Young-diagram inequalities for the SU(4) ladder with second-neighbour leg bonds

For each n ∈ ℤ, the sites aₙ and bₙ have four states (colours), P swaps two sites, and

H = Σₙ [2 [P(aₙ, aₙ₊₁) + P(bₙ, bₙ₊₁) + P(aₙ, aₙ₊₂) + P(bₙ, bₙ₊₂)] + 3 P(aₙ, bₙ)].

Bound the ground-state energy per cell, e, in exact rationals.

Bounds are rounded outwards (lower ones down, upper ones up), but values after ≈ are rounded to the nearest. The gap and percentages come from the printed bounds.

Averaged over n, let x = ⟨P(aₙ, aₙ₊₁) + P(bₙ, bₙ₊₁)⟩/2, y = ⟨P(aₙ, bₙ)⟩ and z = ⟨P(aₙ, aₙ₊₂) + P(bₙ, bₙ₊₂)⟩/2, so that e = 4x + 3y + 4z. A block here is two groups of sites, with one coupling inside each and one between them. The sum P(A) of all swaps in a group equals Σ(column − row) over the boxes of its Young diagram, which has at most four rows and is written by row lengths. The swaps across are P(A; B) = P(A ∪ B) − P(A) − P(B), and α⊗β → γ gives the diagrams of A, B and A ∪ B. A block's lowest level, averaged over its images under the lattice's symmetries, is a linear inequality on the means, and a linear program combines these.

Single bonds give x ≥ −1, y ≥ −1 and z ≥ −1, so e ≥ −4 − 3 − 4 = −11. Such blocks of three or four gain nothing in x, y and z alone.

Blocks of five sites:
- P(a₁, b₂, a₃, a₄; a₂) is least for [211]⊗[1] → [2111], at −5 + 2 = −3, so 2x + y + z ≥ −3 (the last optimum had −4).
- P(a₁, a₂, b₃, a₅; a₃) is least for [211]⊗[1] → [2111], at −5 + 2 = −3, so x + y + 2z ≥ −3 (was −4).
Then e = (4/3)(2x + y + z) + (4/3)(x + y + 2z) + (1/3)y ≥ −4 − 4 − 1/3 = −25/3 ≈ −8.3333. An optimal point is x = −2/3, y = −1, z = −2/3.

Blocks of six sites:
- P(a₁, a₂, b₃, a₄, a₅; a₃) is least for [221]⊗[1] → [2211], at −5 + 2 = −3, tied with [311]⊗[1] → [3111], so 2x + y + 2z ≥ −3 (was −11/3).
Then e = 2(2x + y + 2z) + y ≥ −6 − 1 = −7. An optimal point is x = −4/5, y = −1, z = −1/5.

Bring in the uncoupled p = ⟨P(aₙ, bₙ₊₁) + P(bₙ, aₙ₊₁)⟩/2, q = ⟨P(aₙ, bₙ₊₂) + P(bₙ, aₙ₊₂)⟩/2 and r = ⟨P(aₙ, aₙ₊₄) + P(bₙ, bₙ₊₄)⟩/2, which must cancel in the end:
- P(a₁, b₁, a₂, b₂, a₃, b₃) is least in [2211], at −1 − 2 − 3 + 1 = −5, so 4x + 3y + 2z + 4p + 2q ≥ −5.
- 2P(b₁, a₂; a₁) − P(b₁, a₂) is least for [11]⊗[1] → [111], at 2(−3 + 1) − (−1) = −3, tied with [2]⊗[1] → [21], so 2x + 2y − p ≥ −3.
- 2P(b₁, a₃; a₁) − P(b₁, a₃) is least for [11]⊗[1] → [111], at 2(−3 + 1) − (−1) = −3, tied with [2]⊗[1] → [21], so 2y + 2z − q ≥ −3.
- 3P(a₁, b₃, a₅; a₃) − P(a₁, b₃, a₅) is least for [111]⊗[1] → [1111], at 3(−6 + 3) − (−3) = −6, tied with [21]⊗[1] → [211] and [3]⊗[1] → [31], so 3y + 6z − 2q − r ≥ −6.
- 2P(b₁, a₃, a₅; a₁, b₃) − P(a₁, b₃) is least for [111]⊗[2] → [2111], at 2(−5 + 3 − 1) − 1 = −7, tied with [21]⊗[11] → [2111] and [21]⊗[2] → [221], so 4y + 4z + q + 2r ≥ −7.
Then e = (28/19)(2x + y + 2z) + (5/57)(4x + 3y + 2z + 4p + 2q) + (20/57)(2x + 2y − p) + (1/57)(2y + 2z − q) + (2/19)(3y + 6z − 2q − r) + (1/19)(4y + 4z + q + 2r) ≥ −84/19 − 25/57 − 20/19 − 1/19 − 12/19 − 7/19 = −397/57 ≈ −6.9649. An optimal point is x = −23/57, y = −55/57, z = −35/57, p = 5/19, q = −3/19, r = −5/19.

All two-group blocks of up to six among nine consecutive sites (ordered a₁, b₁, a₂, …), with 9 unknowns, stay at −397/57. The uncoupled p, q and r were picked with hindsight, by trying subsets of the means in this program's certificate.

From above, take products of antisymmetrized blocks. A swap is −1 inside one, and between blocks its mean is the chance of equal colours. Periods of 1, 2, 3 and 4 cells were searched.
- Single sites, repeated every three cells: give colour 1 to a₁, b₂, colour 2 to b₁, a₂, colour 3 to a₃ and colour 4 to b₃. Then x = 0, y = 0 and z = 0, so e ≤ 0.
- Pairs, repeated every four cells: antisymmetrize a₁b₁ in colours {1, 2}, a₂b₂ in colours {1, 3}, a₃b₃ in colours {3, 4} and a₄b₄ in colours {2, 4}. Then x = 1/4, y = −1 and z = 0, so e ≤ −2.
- Up to four sites, repeated every two cells: antisymmetrize a₁b₁a₂b₂ in a singlet. Then x = (−2×1 + 2×1/4)/4 = −3/8, y = −1 and z = 1/4, so e ≤ −7/2 = −3.5.

Numerically, weighted clusters of 8 sites certify e ≥ −7.852 (2 s), and a matrix-product state of bond dimension 32 certifies e ≤ −4.666 (23 s). The gap between the rational bounds −397/57 and −7/2 is 3.46, about 47% of the best upper bound's depth below the infinite-temperature energy of 2.75.

The matrix-product state has x = −0.627, y = −0.578, z = −0.106, p = −0.008, q = 0.361 and r = 0.282 (uncertified).

With coupling J on the x and z bonds, e = 2Jx + 3y + 2Jz. Keep to coupled pairs. Other blocks then matter too:
- P(a₁, a₂, a₄, a₅; a₃) is least for [211]⊗[1] → [2111], at −5 + 2 = −3, so x + z ≥ −3/2.

J | optimal x, y, z | e ≥
0 to 3 | −4/5, −1, −1/5 | −3 − 2J
3 to 12 | −9/10, 0, −3/5 | −3J